A stack of six layers of electrons and holes

Fermions with the Coulomb interaction fill parallel planes, each with density 1/(πr_s²) and a neutralizing background in that plane, with no tunnelling. In Hartree units, we bound the ground-state energy per particle, ε, for d = 0.8, 2 and 4.

Layer | Height z | Charge | r_s | Flavours | Principal masses
1 | 0 | −1 | 3 | 1 | 0.5, 4.5
2 | d | 1 | 2 | 2 | 1, 4
3 | 2d | −1 | 2 | 4 | 1
4 | 3d | 1 | 3 | 4 | 1
5 | 5d | −1 | 1.5 | 6 | 5
6 | 7d | −1 | 2 | 4 | 1, 2

Bounds on ε are rounded outwards (lower ones down, upper ones up). Gaps and the trial's gain come from the printed numbers.

A layer with ν flavours has kinetic energy at least t = 1/(ν m r_s²), and its Fermi sea has the exchange energy −8/(3π√ν r_s), with m the masses' geometric mean and exchange reduced by the ellipse. From above, each layer is independently a sea, a polarized sea or a crystal (a polarized determinant of Gaussians on a triangular lattice). Let x be its share of the particles.

Layer | Share x | t | Exchange | Best state | Kinetic | Potential
1 | 4/51 | 0.0741 | −0.263 | sea | 0.0741 | −0.2630
2 | 9/51 | 0.0625 | −0.291 | polarized | 0.1250 | −0.4120
3 | 9/51 | 0.0625 | −0.212 | polarized | 0.2500 | −0.4244
4 | 4/51 | 0.0278 | −0.141 | polarized | 0.1111 | −0.2829
5 | 16/51 | 0.0148 | −0.231 | crystal | 0.1276 | −0.6289
6 | 9/51 | 0.0442 | −0.211 | polarized | 0.1768 | −0.4212
So Σxt = 0.0425 and ε ≤ −0.310.

From below (Onsager, Lieb–Narnhofer), smear each charge of layer i, and its background, over a ball of radius Rᵢ, and let zᵢⱼ be the layers' distances. By Newton's theorem that can only lower repulsion, and leaves attraction alone if Rᵢ + Rⱼ ≤ zᵢⱼ. The smeared energy is positive, once the self-energies 3x/(5R) are added. A sheet's potential is −2πn|z|, so unsmearing the backgrounds costs xᵢ⟨|zᵢⱼ + h − h′| − zᵢⱼ⟩/r_s,j² for each ordered pair of layers, h and h′ being heights in their balls. Within a layer that's 18xR/(35r_s²). For hollow shells 3/5 and 18/35 become 1/2 and 2/3.

d = 0.8 | 1 | 2 | 3 | 4 | 5 | 6
R | 0.41 | 0.39 | 0.41 | 0.39 | 1.21 | 1.78
R/r_s | 0.14 | 0.20 | 0.21 | 0.13 | 0.81 | 0.89
self-energy | 0.1148 | 0.2715 | 0.2582 | 0.1207 | 0.1556 | 0.0595
own background | 0.0018 | 0.0088 | 0.0093 | 0.0017 | 0.0868 | 0.0404
Opposite charges about touch for 1–2 (0.41 + 0.39 ≤ 0.8), 2–3 (0.39 + 0.41 ≤ 0.8), 3–4 (0.41 + 0.39 ≤ 0.8) and 4–5 (0.39 + 1.21 ≤ 1.6). The overlap 5–6 (1.21 + 1.78 > 1.6) costs 0.0046. So ε ≥ 0.0425 − 0.9803 − 0.1488 − 0.0046, which certifies −1.092.

d = 2 | 1 | 2 | 3 | 4 | 5 | 6
R | 1 | 1 | 1 | 1 | 1.62 | 2.16
R/r_s | 0.33 | 0.50 | 0.50 | 0.33 | 1.1 | 1.1
self-energy | 0.0471 | 0.1059 | 0.1059 | 0.0471 | 0.1162 | 0.0490
own background | 0.0045 | 0.0227 | 0.0227 | 0.0045 | 0.1162 | 0.0490
Opposite charges about touch for 1–2 (1 + 1 ≤ 2), 2–3 (1 + 1 ≤ 2) and 3–4 (1 + 1 ≤ 2). No two layers' balls overlap. So ε ≥ 0.0425 − 0.4712 − 0.2196, which certifies −0.649.

d = 4 | 1 | 2 | 3 | 4 | 5 | 6
R | 2.09 | 1.91 | 1.91 | 2.09 | 1.62 | 2.16
R/r_s | 0.70 | 0.96 | 0.96 | 0.70 | 1.1 | 1.1
self-energy | 0.0225 | 0.0554 | 0.0554 | 0.0225 | 0.1162 | 0.0490
own background | 0.0094 | 0.0433 | 0.0433 | 0.0094 | 0.1162 | 0.0490
Opposite charges about touch for 1–2 (2.09 + 1.91 ≤ 4) and 3–4 (1.91 + 2.09 ≤ 4). No two layers' balls overlap. So ε ≥ 0.0425 − 0.3210 − 0.2706, which certifies −0.550.

ε ≥ | d = 0.8 | d = 2 | d = 4
equal shells | −1.285 (R = 0.4) | −0.651 (R = 1) | −0.579 (R = 1.61)
unequal shells | −0.978 | −0.627 | −0.566
unequal balls | −1.092 | −0.649 | −0.550
best gap/0.353, the trial's gain over Σxt | 189% | 90% | 68%